The spin of six strongly repelling electrons on a seven-site cluster with 11 bonds

The seven sites have one orbital each, and the 11 bonds are 1–2–3–4–5–6, 1–3, 1–7, 2–7, 3–6, 3–7 and 5–7. The Hamiltonian is H = −t Σ hᵢⱼ + U Σ nᵢ↑nᵢ↓, where hᵢⱼ = Σσ (c†ᵢσ cⱼσ + h.c.) hops along a bond. Here t = 1, so energies are in units of t.

This finite Hubbard model holds six electrons, and E(S) is its lowest energy with total spin S. Which spin does the ground state have at large U, and from which U on can that be proved?

Each U that suffices for the proof is rounded up, as are bounds marked ≤. Ratios come from the printed numbers.

The one-electron levels are −3.4083, −1.3176, 0 (twice), 1, 1.2687 and 2.4572. The fully polarized state fills the lowest six, for an energy of −2.4572 at any U. There is one hole, and the product of the matrix elements −t is negative around the loop through sites 1, 2 and 3, so Nagaoka's sign condition fails. Let T be the hopping, P project on states with no doubly occupied site, and Q = 1 − P. At U = ∞ only PTP is left.

S | multiplets in P | in Q | lowest of T | lowest of PTP
0 | 35 | 455 | −9.4518 | −2.6820
1 | 63 | 525 | −9.4518 | −2.8113
2 | 35 | 105 | −7.1342 | −2.7546
3 | 7 | 0 | −2.4572 | −2.4572

The triplet wins at U = ∞, and since that state feels no repulsion, its energy E* ≈ −2.8113 is an upper bound at every U. For another spin, let γ be the height of PTP above E*, and κ the depth of T below E*, so that Q(H − E*)Q ≥ U − κ. With B = QTP, the Schur complement shows that this spin lies above E* once U > κ + ‖B(PTP − E*)⁻¹B†‖, and more crudely once U > κ + ‖B‖²/γ. For S = 2 the crude value is about 4.3229 + 15.17/0.0567. Keeping all of QHQ gives the exact U at which the spin passes E*. Each value is rounded up and verified (0.1 s in all), and covers every larger U. S = 3 has no states in Q, and stays above E*.

S | κ | γ | ‖B‖² | U that suffices: crude | with the resolvent | with all of QHQ
0 | 6.6405 | 0.1293 | 24.09 | 193 | 129 | 121
2 | 4.3229 | 0.0567 | 15.17 | 272 | 207 | 202

So the ground state is a triplet for every U ≥ 202. The crude test asks for 1.35 times that, and the resolvent for 1.02 times. The triplet's own energy is lower at finite U, and an upper bound found at one U holds for all smaller U. Using it in place of E* extends the proof a step at a time.

from U | E(1) ≤ | first other spin to reach it | proved down to U
202 | −2.8712 | 2 | 99
99 | −2.9335 | 2 | 65.1
65.1 | −2.9970 | 0 | 49
49 | −3.0577 | 0 | 40.9
40.9 | −3.1062 | 0 | 36.2
36.2 | −3.1440 | 0 | 33.1
33.1 | −3.1748 | 0 | 31
31 | −3.1991 | 0 | 29.5

Together these prove S = 1 for all U ≥ 29.5, where we stop. Uncertified values of E(S) − E*, for the spins that depend on U, are:

U | S = 0 | S = 1 | S = 2
10 | −1.480 | −1.428 | −1.112
20 | −0.618 | −0.595 | −0.539
50 | −0.179 | −0.242 | −0.178
100 | −0.026 | −0.121 | −0.059
200 | 0.051 | −0.061 | −0.0005
500 | 0.098 | −0.024 | 0.034
1000 | 0.114 | −0.012 | 0.045

Other electron numbers N < 7 go the same way.

N | E* | other S | κ | γ | ‖B‖² | U with the resolvent | with all of QHQ
2 | −5.5022 (S = 0) | 1 | −0.7763 | 0.7763 | 0.00 | 0 | 0
3 | −6.0064 (S = 1/2) | 3/2 | −1.2805 | 1.2805 | 0.00 | 0 | 0
4 | −5.9004 (S = 0) | 1 | 2.2338 | 0.1783 | 16.27 | 75.8 | 69.6
4 | the same | 2 | −1.1745 | 1.1745 | 0.00 | 0 | 0
5 | −4.9126 (S = 3/2) | 1/2 | 4.5392 | 0.0884 | 21.60 | 192 | 185
5 | the same | 5/2 | −1.1867 | 1.1867 | 0.00 | 0 | 0